Certified correlations of the spin-1 Heisenberg chain with single-ion anisotropy

Each site n ∈ ℤ has a spin Sₙ of length 1 (ħ = 1), and

H = Σₙ [Sₙ·Sₙ₊₁ + 0.5 (Sᶻₙ)²].

Bound the mean of O = SᶻₙSᶻₙ₊₂, averaged over n, in every ground state, and then other correlations.

Bounds, including those on probabilities, are rounded outwards (lower ones down, upper ones up). Widths and probabilities come from the printed bounds.

The spectrum of O runs from −1 to 1. A matrix-product state of bond dimension χ = 48 has energy at most U = −1.0992 per site. A ground state of H is a trial state for H + tΣₙO, so if that operator's energy is at least L(t), then t⟨O⟩ ≥ L(t) − U.

For t = 1, that operator is the sum of the translates of

K = 0.15 S₁·S₂ + 0.35 S₂·S₃ + 0.35 S₃·S₄ + 0.15 S₄·S₅ + 0.05 (Sᶻ₁)² + 0.05 (Sᶻ₂)² + 0.3 (Sᶻ₃)² + 0.05 (Sᶻ₄)² + 0.05 (Sᶻ₅)² + 0.4 Sᶻ₁Sᶻ₃ + 0.2 Sᶻ₂Sᶻ₄ + 0.4 Sᶻ₃Sᶻ₅.

The lowest sectors of K begin at −1.177 for total Sᶻ = 0, −1.172 for ±1 and −1.067 for ±2. So ⟨O⟩ ≥ (−1.177 + 1.0992)/1 ≥ −0.078.

For t = −0.25, take

K = 0.17 S₁·S₂ + 0.33 S₂·S₃ + 0.33 S₃·S₄ + 0.17 S₄·S₅ + 0.05 (Sᶻ₁)² + 0.12 (Sᶻ₂)² + 0.16 (Sᶻ₃)² + 0.12 (Sᶻ₄)² + 0.05 (Sᶻ₅)² − 0.07 Sᶻ₁Sᶻ₃ − 0.11 Sᶻ₂Sᶻ₄ − 0.07 Sᶻ₃Sᶻ₅.

The lowest sectors of K begin at −1.1851 for total Sᶻ = 0, −1.1845 for ±1 and −0.916 for ±2. So ⟨O⟩ ≤ (−1.186 + 1.0992)/(−0.25) ≤ 0.348.

Averaged over translations, any state's density matrix on S₁…S₅ has equal marginals on its first and last four spins. Minimizing the energy over all such matrices, at round values of t picked with hindsight from the optimization below, gives:

t | L(t) | ⟨O⟩
−0.5 | −1.299 | ≤ 0.400
−0.2 | −1.1704 | ≤ 0.356
−0.1 | −1.1507 | ≤ 0.515
0.5 | −1.140 | ≥ −0.082
1 | −1.158 | ≥ −0.059
2 | −1.596 | ≥ −0.249

With t optimized for each side, and shown rounded, the interval closes as follows. Each row rests on separate certificates, which are not printed. Widths are fractions of the operator's spectral range.

cluster | L(0) | best t (lower, upper) | ⟨O⟩ | width | time
S₁S₂S₃ | −1.216 | 2.103, −0.402 | −0.309 to 0.596 | 45% | 0.06 s
S₁…S₄ | −1.197 | 0.779, −0.5007 | −0.125 to 0.536 | 33% | 0.1 s
S₁…S₅ | −1.145 | 0.86, −0.279 | −0.056 to 0.338 | 20% | 0.5 s

Without any U, S₁…S₅ allows −1 to 1; with U = −0.765 (χ = 1), −0.313 to 0.909; with U = −1.061 (χ = 2), −0.097 to 0.456; with U = −1.085 (χ = 4), −0.072 to 0.386.

The same method bounds other means. The last two columns, from the density matrix that gives L(0) and from the trial state, are uncertified.

operator | spectral range | proved on S₁…S₅ | width | at L(0) | trial state
Sₙ·Sₙ₊₁ | 3 | −1.437 to −1.293 | 4.8% | −1.400 | −1.372
(Sᶻₙ)² | 1 | 0.388 to 0.674 | 29% | 0.512 | 0.546
SᶻₙSᶻₙ₊₁ | 2 | −0.500 to −0.171 | 16% | −0.279 | −0.311
SˣₙSˣₙ₊₁ + SʸₙSʸₙ₊₁ | 2.828 | −1.152 to −0.932 | 7.8% | −1.121 | −1.061
SᶻₙSᶻₙ₊₂ | 2 | −0.056 to 0.338 | 20% | 0.023 | 0.094
SˣₙSˣₙ₊₂ + SʸₙSʸₙ₊₂ | 2.828 | 0.497 to 1.026 | 19% | 0.840 | 0.691
SᶻₙSᶻₙ₊₃ | 2 | −0.350 to 0.125 | 24% | 0.023 | −0.062
SˣₙSˣₙ₊₃ + SʸₙSʸₙ₊₃ | 2.828 | −1.026 to −0.395 | 22% | −0.840 | −0.577

These averages over n have consequences. The spins Sₙ and Sₙ₊₁ are entangled for at least some n, as −1.293 < −1, the limit for separable states. The spin Sₙ has z component 0 with mean probability 32.6 to 61.2%. The signs of ⟨SᶻₙSᶻₙ₊₂⟩ and ⟨SᶻₙSᶻₙ₊₃⟩ stay open.